Two spinless fermions in a triple well, in one dimension

Two spinless fermions (ħ = m = 1) move in the continuum on the whole line, in the potential v(x) = −5 exp(−(x + 3)²/0.5625) − 4 exp(−x²/0.5625) − 4 exp(−(x − 3)²/0.5625). They have the Gaussian repulsion w(r) = 2 exp(−4r²). E is the lowest level, and E′ the second level.

Bounds, including those on v, orbital energies and Onsager's cost, are rounded outwards (lower ones down, upper ones up). Gaps come from the printed numbers.

Cutting the line at ±8 with Neumann conditions can only lower E, and v ≥ −0.001 outside. With one or two particles out there, their repulsion dropped and the rest bounded as below, the energy is at least −3.228 − 0.001 = −3.229 or −2 × 0.001 = −0.002. So a lower bound for |x| < 8 holds on the whole line, up to −3.229.

Inside the cuts, orbitals 1 to 4 have energies of at least −3.227344, −2.469222, −2.429842, −0.579966. Dropping w gives E ≥ −3.227344 − 2.469222 = −5.696566.

Onsager: w is positive definite, so the two particles with countercharges 0.6, 0.3 and 0.3 at −3, 0 and 3 have energy ≥ 0, self-terms included. In place of their repulsion, v gains 0.6w(|x + 3|) + 0.3w(|x|) + 0.3w(|x − 3|), at a cost of ½(2 + 0.6² + 0.3² + 0.3²)w(0) + 0.27w(3) + 0.18w(6) ≤ 2.541. The new levels inside the cuts give E ≥ −2.468 − 2.108 − 2.541 = −7.117, worse than dropping w.

A preliminary trial state gives E ≤ −5.69. Bazley's inequality w ≥ P[P(w + c)⁻¹P]⁻¹P − c holds for any projection P and shift c > 0. If P keeps the orbital products with energy under the cutoff −5.69 + c, all others stay at or above −5.69, and a finite matrix gives the bound. For the orbitals (1,2) alone, ⟨w⟩ ≈ 0.0008 − 0.0006 ≈ 0.0002 would become 1/49.936 − 0.02 ≈ 3×10⁻⁵ at c = 0.02. The cutoff −5.67 keeps one state and gives −5.697. The final trial state's main configurations in the first eight orbitals have these uncertified weights.
orbitals | energy | in that matrix's lowest state | in the final trial state
(1,2) | −3.227344 − 2.469222 = −5.696566 | 1.0000 | 1.0000
all others | – | under 0.0005 | under 0.0005

Rayleigh–Ritz with walls at ±8 gives upper bounds, and gaps are relative to w's effect, 0.000209.
c | cutoff | Neumann states | lower | upper | gap | time
0.02 | −5.67 | 1 | −5.69654 | −5.69634 | 96% | 20 ms
2 | −3.69 | 4 | −5.696395 | −5.696354 | 20% | 20 ms
3 | −2.69 | 12 | −5.696385 | −5.696356 | 14% | 20 ms
5 | −0.69 | 33 | −5.696376 | −5.696357 | 9.1% | 30 ms
At the fixed cutoff −2.69, c = 0.15 gives −5.696485, c = 1.5 gives −5.696403, c = 3 gives −5.696385 and c = 3.3 gives only the omitted states' −2.69 − 3.3 = −5.99. Altogether −5.696376 ≤ E ≤ −5.696357.

The same method encloses the other states.
state | bound without w (inside the cuts) | main orbitals and weight | lower | upper | minus E
second level | −5.657186 | (1,3), over 99% | −5.656980 | −5.656960 | [0.039377, 0.039416]
third level | −4.899064 | (2,3), over 99% | −4.898530 | −4.898512 | [0.797827, 0.797864]

Other repulsions give:
w | E | E′ − E
0.2 exp(−4r²) | [−5.69655, −5.69654] | [0.03937, 0.03939]
0.5 exp(−4r²) | [−5.69652, −5.69651] | [0.03938, 0.03940]
exp(−4r²) | [−5.69647, −5.69646] | [0.03938, 0.03940]
3 exp(−4r²) | [−5.69628, −5.69627] | [0.03939, 0.03941]